From DQG towards DQG+T1+T2, one inequality at a time: triplet PCN, (6e, 6o)

The model geometry, chosen for the triplet, is linear, with these bond lengths in Å: C–N 1.18; C–P 1.72. H is the Coulomb Hamiltonian of 6 electrons in the 6 natural orbitals of a ³A₂ CASSCF/cc-pVDZ solution, with 11 inner orbitals (9 a₁, 1 b₁, 1 b₂) kept full. This finite model is defined by its integrals in double precision, and its lower bounds say nothing about the continuum.

Orbitals (C2v labels; main atomic weights):
1 (b₁), 2 (b₂): π(C–N); C 2p 49%, N 2p 46%
3 (b₁), 4 (b₂): P 3pπ
5 (b₁), 6 (b₂): π*(C–N); C 2p 51%, N 2p 42%

The determinant Φ with occupations |221100⟩ and unpaired spins up lies at −433.0112 hartree. E is H's lowest triplet eigenvalue, in millihartree (mEh) from there, and −E will be called the correlation energy. Starting from the DQG lower bound, how much does each short violated inequality of type T1 or T2 buy?

Energy bounds are rounded outwards (lower ones down, upper ones up). The gaps and percentages that follow come from the printed numbers.

⟨H⟩ is linear in the one- and two-electron density matrices (the moments), so its minimum under conditions that every state obeys is a lower bound, here certified in interval arithmetic. The minimizing moments are called the optimum. With annihilators a, occupations n = a†a and their total N, ⟨B†B⟩ ≥ 0 for any linear combination B of monomials aa (D), a†a† (Q) or a†a (G). For aaa (T1) or a†aa (T2), the three-electron terms cancel in ⟨B†B + BB†⟩ ≥ 0. With S_z = S = 1, the sum rules are ⟨X(N↑ − 4)⟩ = ⟨X(N↓ − 2)⟩ = ⟨XS₊⟩ = 0 for X = 1 or a†a.

Full CI (99 ³A₂ functions) gives a state Ψ with the leading weights |221100⟩ 0.920, |111111⟩ 0.018, |021120⟩ 0.015, |201102⟩ 0.015, |121110⟩ 0.0070, |211101⟩ 0.0070 and occupations 1.929, 1.929, 1.002, 1.002, 0.069, 0.069. Ψ proves E ≤ −90.809 and is numerically exact, so a lower bound's gap to that is its own slack. DQG gives E ≥ −94.96, a gap of 4.6% of the correlation energy, and DQG+T1+T2 gives E ≥ −91.696 (0.98%, in 3.5 s). Each step below finds a few monomials that expose a violation in the last optimum, imposes the condition on all their combinations (a small block of its matrix), and minimizes again. Progress is given as a share of the way from DQG to DQG+T1+T2. Moments are uncertified, and those of the DQG optimum include the occupations 1.922, 1.922, 1.003, 1.003, 0.075, 0.075.

Step 1. The optimum violates T1 on orbitals 1 [π(C–N)], 3 [P 3pπ] and 5 [π*(C–N)]. Take B₁ = a₃↓a₁↓a₁↑ and B₂ = a₅↓a₁↓a₁↑ (braces are anticommutators).
rounded mean of | Ψ | DQG
{B₁†, B₁} = n₁↑n₁↓n₃↓ + (1−n₁↑)(1−n₁↓)(1−n₃↓) = 1 − n₁↑ − n₁↓ − n₃↓ + n₁↑n₁↓ + n₁↑n₃↓ + n₁↓n₃↓ | 0.0169 | 0.0179
{B₂†, B₂} = n₁↑n₁↓n₅↓ + (1−n₁↑)(1−n₁↓)(1−n₅↓) | 0.0030 | 0.0018
{B₁†, B₂} = [n₁↑n₁↓ − (1−n₁↑)(1−n₁↓)]a†₃↓a₅↓ = −(1 − n₁↑ − n₁↓)a†₃↓a₅↓ | 0.0059 | 0.0069
In the last column the cross term's size exceeds the Cauchy–Schwarz limit √(0.0179×0.0018) = 0.0057. For B = B₁ − 2B₂, ⟨B†B + BB†⟩ = 0.0179 + 4×0.0018 − 4×0.0069 = −0.0025, against 0.0053 in Ψ. Then E ≥ −94.95, up by 0.01, and 0.3% of the way.

Step 2. The optimum violates T1 on orbitals 1, 2 [π(C–N)], 4 [P 3pπ] and 5, 6 [π*(C–N)]. Take B₁ = a₄↓a₂↓a₂↑, B₂ = a₅↑a₂↓a₁↓ and B₃ = a₆↓a₂↓a₂↑.
rounded mean of | Ψ | after step 1
{B₁†, B₁} = n₂↑n₂↓n₄↓ + (1−n₂↑)(1−n₂↓)(1−n₄↓) = 1 − n₂↑ − n₂↓ − n₄↓ + n₂↑n₂↓ + n₂↑n₄↓ + n₂↓n₄↓ | 0.0169 | 0.0181
{B₂†, B₂} = n₁↓n₂↓n₅↑ + (1−n₁↓)(1−n₂↓)(1−n₅↑) | 0.0087 | 0.0074
{B₃†, B₃} = n₂↑n₂↓n₆↓ + (1−n₂↑)(1−n₂↓)(1−n₆↓) | 0.0030 | 0.0021
{B₁†, B₂} = [n₂↓ + (1−n₂↓)]a†₂↑a†₄↓a₅↑a₁↓ = a†₂↑a†₄↓a₅↑a₁↓ | 0.0009 | 0.0013
{B₁†, B₃} = [n₂↑n₂↓ − (1−n₂↑)(1−n₂↓)]a†₄↓a₆↓ = −(1 − n₂↑ − n₂↓)a†₄↓a₆↓ | −0.0059 | −0.0066
{B₂†, B₃} = [n₂↓ + (1−n₂↓)]a†₁↓a†₅↑a₆↓a₂↑ = a†₁↓a†₅↑a₆↓a₂↑ | 0.0018 | 0.0023
For B = B₁ − B₂ + 2B₃, the last column gives ⟨B†B + BB†⟩ = 0.0181 + 0.0074 + 4×0.0021 − 2×0.0013 − 4×0.0066 − 4×0.0023 = −0.0043, against 0.0050 in Ψ. Then E ≥ −94.94, up by 0.01, and 0.6% of the way.

Step 3. The optimum violates T1 on orbitals 1, 2 [π(C–N)], 3, 4 [P 3pπ] and 5, 6 [π*(C–N)]. Take B₁ = a₂↓a₂↑a₁↓, B₂ = a₅↓a₂↓a₂↑, B₃ = a₄↑a₃↓a₂↓ and B₄ = a₆↑a₂↓a₁↓.
rounded mean of | Ψ | after step 2
{B₁†, B₁} = n₁↓n₂↑n₂↓ + (1−n₁↓)(1−n₂↑)(1−n₂↓) = 1 − n₁↓ − n₂↑ − n₂↓ + n₁↓n₂↑ + n₁↓n₂↓ + n₂↑n₂↓ | 0.9245 | 0.9180
{B₂†, B₂} = n₂↑n₂↓n₅↓ + (1−n₂↑)(1−n₂↓)(1−n₅↓) | 0.0346 | 0.0375
{B₃†, B₃} = n₂↓n₃↓n₄↑ + (1−n₂↓)(1−n₃↓)(1−n₄↑) | 0.0121 | 0.0139
{B₄†, B₄} = n₁↓n₂↓n₆↑ + (1−n₁↓)(1−n₂↓)(1−n₆↑) | 0.0087 | 0.0073
{B₁†, B₂} = [n₂↑n₂↓ − (1−n₂↑)(1−n₂↓)]a†₁↓a₅↓ = −(1 − n₂↑ − n₂↓)a†₁↓a₅↓ | −0.0391 | −0.0416
{B₁†, B₃} = [n₂↓ + (1−n₂↓)]a†₁↓a†₂↑a₄↑a₃↓ = a†₁↓a†₂↑a₄↑a₃↓ | 0.0008 | 0.0017
{B₁†, B₄} = −[n₁↓n₂↓ − (1−n₁↓)(1−n₂↓)]a†₂↑a₆↑ = (1 − n₁↓ − n₂↓)a†₂↑a₆↑ | −0.0354 | −0.0375
{B₂†, B₃} = −[n₂↓ + (1−n₂↓)]a†₂↑a†₅↓a₄↑a₃↓ = −a†₂↑a†₅↓a₄↑a₃↓ | 0.0008 | 0.0009
{B₂†, B₄} = [n₂↓ + (1−n₂↓)]a†₂↑a†₅↓a₆↑a₁↓ = a†₂↑a†₅↓a₆↑a₁↓ | −0.0114 | −0.0124
{B₃†, B₄} = −[n₂↓ + (1−n₂↓)]a†₃↓a†₄↑a₆↑a₁↓ = −a†₃↓a†₄↑a₆↑a₁↓ | 0.0039 | 0.0062
For B = B₁ + 4B₂ − 5B₃ + 11B₄, the last column gives ⟨B†B + BB†⟩ = 0.9180 + 16×0.0375 + 25×0.0139 + 121×0.0073 − 8×0.0416 − 10×0.0017 − 22×0.0375 − 40×0.0009 − 88×0.0124 − 110×0.0062 = −0.2352, against 0.2695 in Ψ. Then E ≥ −94.91, up by 0.03, and 1.5% of the way.

Step 4. The optimum violates T1 on orbitals 2 [π(C–N)], 3, 4 [P 3pπ] and 5, 6 [π*(C–N)]. Take B₁ = a₆↑a₅↑a₂↓, B₂ = a₆↑a₅↓a₂↑ and B₃ = a₆↑a₄↑a₃↓.
rounded mean of | Ψ | after step 3
{B₁†, B₁} = n₂↓n₅↑n₆↑ + (1−n₂↓)(1−n₅↑)(1−n₆↑) = 1 − n₂↓ − n₅↑ − n₆↑ + n₂↓n₅↑ + n₂↓n₆↑ + n₅↑n₆↑ | 0.0086 | 0.0088
{B₂†, B₂} = n₂↑n₅↓n₆↑ + (1−n₂↑)(1−n₅↓)(1−n₆↑) | 0.0023 | 0.0022
{B₃†, B₃} = n₃↓n₄↑n₆↑ + (1−n₃↓)(1−n₄↑)(1−n₆↑) | 0.0018 | 0.0018
{B₁†, B₂} = [n₆↑ + (1−n₆↑)]a†₂↓a†₅↑a₅↓a₂↑ = a†₂↓a†₅↑a₅↓a₂↑ | 0.0029 | 0.0046
{B₁†, B₃} = [n₆↑ + (1−n₆↑)]a†₂↓a†₅↑a₄↑a₃↓ = a†₂↓a†₅↑a₄↑a₃↓ | 0.0009 | 0.0017
{B₂†, B₃} = [n₆↑ + (1−n₆↑)]a†₂↑a†₅↓a₄↑a₃↓ = a†₂↑a†₅↓a₄↑a₃↓ | −0.0008 | −0.0007
For B = B₁ − 2B₂ − B₃, the last column gives ⟨B†B + BB†⟩ = 0.0088 + 4×0.0022 + 0.0018 − 4×0.0046 − 2×0.0017 − 4×0.0007 = −0.0052, against 0.0030 in Ψ. Then E ≥ −94.90, up by 0.01, and 1.8% of the way.

Step 5. The optimum violates T1 on orbitals 1, 2 [π(C–N)], 3 [P 3pπ] and 5, 6 [π*(C–N)]. Take B₁ = a₆↑a₅↑a₂↓, B₂ = a₅↑a₃↓a₃↑ and B₃ = a₅↓a₅↑a₁↑.
rounded mean of | Ψ | after step 4
{B₁†, B₁} = n₂↓n₅↑n₆↑ + (1−n₂↓)(1−n₅↑)(1−n₆↑) = 1 − n₂↓ − n₅↑ − n₆↑ + n₂↓n₅↑ + n₂↓n₆↑ + n₅↑n₆↑ | 0.0086 | 0.0089
{B₂†, B₂} = n₃↑n₃↓n₅↑ + (1−n₃↑)(1−n₃↓)(1−n₅↑) | 0.0026 | 0.0028
{B₃†, B₃} = n₁↑n₅↑n₅↓ + (1−n₁↑)(1−n₅↑)(1−n₅↓) | 0.0020 | 0.0009
{B₁†, B₂} = −[n₅↑ + (1−n₅↑)]a†₂↓a†₆↑a₃↓a₃↑ = −a†₂↓a†₆↑a₃↓a₃↑ | −0.0005 | −0.0019
{B₁†, B₃} = [n₅↑ + (1−n₅↑)]a†₂↓a†₆↑a₅↓a₁↑ = a†₂↓a†₆↑a₅↓a₁↑ | 0.0018 | 0.0022
{B₂†, B₃} = −[n₅↑ + (1−n₅↑)]a†₃↑a†₃↓a₅↓a₁↑ = −a†₃↑a†₃↓a₅↓a₁↑ | 0.0017 | 0.0017
For B = B₁ + B₂ − 2B₃, the last column gives ⟨B†B + BB†⟩ = 0.0089 + 0.0028 + 4×0.0009 − 2×0.0019 − 4×0.0022 − 4×0.0017 = −0.0041, against 0.0042 in Ψ. Then E ≥ −94.87, up by 0.03, and 2.8% of the way.

Step 6. The optimum violates T1 on orbitals 1 [π(C–N)], 3, 4 [P 3pπ] and 5, 6 [π*(C–N)]. Take B₁ = a₆↑a₅↑a₁↓, B₂ = a₆↓a₅↑a₁↑ and B₃ = a₅↑a₄↓a₃↑.
rounded mean of | Ψ | after step 5
{B₁†, B₁} = n₁↓n₅↑n₆↑ + (1−n₁↓)(1−n₅↑)(1−n₆↑) = 1 − n₁↓ − n₅↑ − n₆↑ + n₁↓n₅↑ + n₁↓n₆↑ + n₅↑n₆↑ | 0.0086 | 0.0093
{B₂†, B₂} = n₁↑n₅↑n₆↓ + (1−n₁↑)(1−n₅↑)(1−n₆↓) | 0.0023 | 0.0025
{B₃†, B₃} = n₃↑n₄↓n₅↑ + (1−n₃↑)(1−n₄↓)(1−n₅↑) | 0.0018 | 0.0017
{B₁†, B₂} = [n₅↑ + (1−n₅↑)]a†₁↓a†₆↑a₆↓a₁↑ = a†₁↓a†₆↑a₆↓a₁↑ | 0.0029 | 0.0048
{B₁†, B₃} = −[n₅↑ + (1−n₅↑)]a†₁↓a†₆↑a₄↓a₃↑ = −a†₁↓a†₆↑a₄↓a₃↑ | 0.0009 | 0.0018
{B₂†, B₃} = −[n₅↑ + (1−n₅↑)]a†₁↑a†₆↓a₄↓a₃↑ = −a†₁↑a†₆↓a₄↓a₃↑ | −0.0008 | −0.0008
For B = B₁ − 2B₂ − B₃, the last column gives ⟨B†B + BB†⟩ = 0.0093 + 4×0.0025 + 0.0017 − 4×0.0048 − 2×0.0018 − 4×0.0008 = −0.0050, against 0.0030 in Ψ. Then E ≥ −94.86, up by 0.01, and 3.1% of the way.

Step 7. The optimum violates T1 on orbitals 1, 2 [π(C–N)], 4 [P 3pπ] and 5, 6 [π*(C–N)]. Take B₁ = a₆↑a₅↑a₁↓, B₂ = a₆↑a₄↓a₄↑ and B₃ = a₆↓a₆↑a₂↑.
rounded mean of | Ψ | after step 6
{B₁†, B₁} = n₁↓n₅↑n₆↑ + (1−n₁↓)(1−n₅↑)(1−n₆↑) = 1 − n₁↓ − n₅↑ − n₆↑ + n₁↓n₅↑ + n₁↓n₆↑ + n₅↑n₆↑ | 0.0086 | 0.0092
{B₂†, B₂} = n₄↑n₄↓n₆↑ + (1−n₄↑)(1−n₄↓)(1−n₆↑) | 0.0026 | 0.0026
{B₃†, B₃} = n₂↑n₆↑n₆↓ + (1−n₂↑)(1−n₆↑)(1−n₆↓) | 0.0020 | 0.0009
{B₁†, B₂} = [n₆↑ + (1−n₆↑)]a†₁↓a†₅↑a₄↓a₄↑ = a†₁↓a†₅↑a₄↓a₄↑ | 0.0005 | 0.0017
{B₁†, B₃} = −[n₆↑ + (1−n₆↑)]a†₁↓a†₅↑a₆↓a₂↑ = −a†₁↓a†₅↑a₆↓a₂↑ | −0.0018 | −0.0020
{B₂†, B₃} = −[n₆↑ + (1−n₆↑)]a†₄↑a†₄↓a₆↓a₂↑ = −a†₄↑a†₄↓a₆↓a₂↑ | 0.0017 | 0.0016
For B = B₁ − 2B₂ + 3B₃, the last column gives ⟨B†B + BB†⟩ = 0.0092 + 4×0.0026 + 9×0.0009 − 4×0.0017 − 6×0.0020 − 12×0.0016 = −0.0103, against 0.0038 in Ψ. Then E ≥ −94.83, up by 0.03, and 4.0% of the way.

Step 8. The optimum violates T2 on orbitals 1, 2 [π(C–N)], 3, 4 [P 3pπ] and 5, 6 [π*(C–N)]. Take B₁ = a†₂↑a₁↓a₁↑, B₂ = a†₆↑a₅↑a₁↓ and B₃ = a†₄↑a₃↑a₁↓.
rounded mean of | Ψ | after step 7
{B₁†, B₁} = n₁↑n₁↓(1−n₂↑) + (1−n₁↑)(1−n₁↓)n₂↑ = n₂↑ + n₁↑n₁↓ − n₁↑n₂↑ − n₁↓n₂↑ | 0.0360 | 0.0389
{B₂†, B₂} = n₁↓n₅↑(1−n₆↑) + (1−n₁↓)(1−n₅↑)n₆↑ | 0.0204 | 0.0212
{B₃†, B₃} = n₁↓n₃↑(1−n₄↑) + (1−n₁↓)(1−n₃↑)n₄↑ | 0.0108 | 0.0133
{B₁†, B₂} = −[n₁↓ + (1−n₁↓)]a†₁↑a†₆↑a₅↑a₂↑ = −a†₁↑a†₆↑a₅↑a₂↑ | 0.0229 | 0.0264
{B₁†, B₃} = −[n₁↓ + (1−n₁↓)]a†₁↑a†₄↑a₃↑a₂↑ = −a†₁↑a†₄↑a₃↑a₂↑ | −0.0006 | −0.0004
{B₂†, B₃} = [n₁↓ + (1−n₁↓)]a†₄↑a†₅↑a₆↑a₃↑ = a†₄↑a†₅↑a₆↑a₃↑ | 0.0065 | 0.0084
For B = 2B₁ − 3B₂ + 2B₃, the last column gives ⟨B†B + BB†⟩ = 4×0.0389 + 9×0.0212 + 4×0.0133 − 12×0.0264 − 8×0.0004 − 12×0.0084 = −0.0212, against 0.0132 in Ψ. Then E ≥ −94.82, up by 0.01, and 4.3% of the way.

Some later steps, taken in the same way:
step | type | the block's lowest eigenvalue | E ≥ | of the way | gap over −E
10 | T1 | −0.00051 | −94.75 | 6.4% | 4.3%
15 | T1 | −0.00020 | −94.72 | 7.4% | 4.3%
20 | T1 | −0.00066 | −94.65 | 9.5% | 4.2%
30 | T1 | −0.00026 | −94.59 | 11% | 4.2%
40 | T1 | −0.000091 | −94.57 | 12% | 4.1%

At step 10, withdrawing the block of step 1, 2, 3, 4, 5, 6, 7 or 8 would cost under 0.01, 0.04, 0.06, 0.02, 0.03, 0.03, 0.03 or 0.04 mEh. After step 40, the whole matrices still have an eigenvalue of −0.0025 in T1 and −0.0043 in T2.